Temple's bound with a proved gap for a C₈H₆ hydrocarbon with one triangle and one pentagon in the Hubbard model

The molecule is C₈H₆, with the SMILES C=C1C=C2C(=C1)C2=C. Its eight carbons, numbered in that order, have one π orbital each, and the nine bonds are 1–2–3–4–5–6, 7–8, 2–6, 4–7 and 5–7. The Hamiltonian is H = −t Σ hᵢⱼ + U Σ nᵢ↑nᵢ↓, where hᵢⱼ = Σσ (c†ᵢσ cⱼσ + h.c.) hops along a bond. Here t = 1 and U = 0.5, so energies are in units of t.

With eight π electrons and total spin 0, this finite lattice model has 1,764 multiplets, with energies E₀ ≤ E₁ ≤ …. We bound E₀ from both sides, using only products of the Hamiltonian with vectors.

Bounds are rounded outwards: lower ones (including Temple's ρ) down, and upper ones (the mean energies) up. Differences and percentages come from the printed numbers.

Temple's inequality says that a state with mean energy m and variance σ² gives E₀ ≥ m − σ²/(ρ − m), provided that m < ρ ≤ E₁. It follows from ⟨(H − E₀)(H − ρ)⟩ ≥ 0. A Ritz value for E₁ is an upper bound, so it can't serve as ρ. But the repulsion is positive, so no level Eⱼ falls as U grows, and at U = 0 all are known. The Hückel levels are −2.5466, −1.5596, −0.6180, −0.4582, 0.2004, 1.3867, 1.6180 and 1.9772. Listing their occupations from the lowest up, the free singlets begin:

level | occupations | energy
E₀ | 2222 | −10.3648
E₁ | 22211 | −9.7062
E₂ | 22121 | −9.5464
E₃ | 22202 | −9.0476
E₄ | 22112 | −8.8878
E₅ | 22022 | −8.7280

The free E₁ gives ρ = −9.707, but at U = 0.5 the best trial state has m = −9.389406, which is above it. So start from E₄ ≥ −8.888 and raise U in steps, with the start and the steps planned from the numerical low spectrum up to the final U. Eⱼ ≥ x means that at most j levels lie below x, so finding i of them in a window under x leaves at most j − i below the window, there and at all larger U. Residuals verify each value to 10⁻⁴ (0.01 s in all, without the planning).

U | known | eigenvalues found below that | conclusion
0.05 | E₄ ≥ −8.888 | −8.9410 | E₃ ≥ −8.942
0.3 | E₃ ≥ −8.942 | −8.9486 | E₂ ≥ −8.949
0.35 | E₂ ≥ −8.949 | −8.9650 | E₁ ≥ −8.966

So ρ = −8.966 is valid at U = 0.5, whereas such a chain from E₂ or E₃ is estimated to end near −9.60 or −9.17. The trial states are Lanczos vectors grown from the free ground singlet, which has Σ⟨nᵢ↑nᵢ↓⟩ = 0.127 + 0.263 + 2×0.320 + 2×0.236 + 0.211 + 0.324 = 2.037, and so m ≈ −10.3648 + 0.5×2.037. The tridiagonal matrix begins with −9.35, −4.08, −4.19, −2.57, 0.06 on its diagonal and 0.42, 2.09, 2.71, 4.08 beside it. Lehmann's bound is Temple's for the vector of the same Krylov space that makes it highest. Widths are shares of the 0.0434 that m gains in all.

Lanczos steps | m ≥ E₀ | σ² | ρ − m | Temple | width | Lehmann | width
0 | −9.346 | 0.173 | 0.380 | −9.81 | 1069% | −9.81 | 1069%
1 | −9.379 | 0.0269 | 0.413 | −9.445 | 152% | −9.436 | 131%
2 | −9.3855 | 0.0103 | 0.4195 | −9.411 | 59% | −9.402 | 38%
3 | −9.3875 | 0.00644 | 0.4215 | −9.403 | 36% | −9.3950 | 17%
4 | −9.38855 | 0.00260 | 0.42255 | −9.3948 | 14% | −9.3917 | 7.3%
6 | −9.38916 | 0.000715 | 0.42316 | −9.3909 | 4.0% | −9.38989 | 1.7%
8 | −9.38934 | 0.000251 | 0.42334 | −9.38994 | 1.4% | −9.38955 | 0.48%
10 | −9.389397 | 0.0000525 | 0.423397 | −9.38953 | 0.31% | −9.389452 | 0.13%
12 | −9.389406 | 0.0000089 | 0.423406 | −9.389428 | 0.051% | −9.389417 | 0.025%

Taking E₀ ≈ −9.389406, after one step the upper bound is off by 0.010 and Temple's by 0.056. The inequality allows the admixed states to sit at ρ, 0.423 above E₀, while their typical excitation energy σ²/(m − E₀) is 0.0269/0.010 ≈ 2.7. The numerical E₁ ≈ −8.660 in place of ρ would narrow Temple's last bracket by a factor of 1.72. Temple's last bound is −9.389428, and Lehmann's best gives −9.389417 ≤ E₀ ≤ −9.389406. This singlet is nondegenerate, with the next at least 0.423406 higher.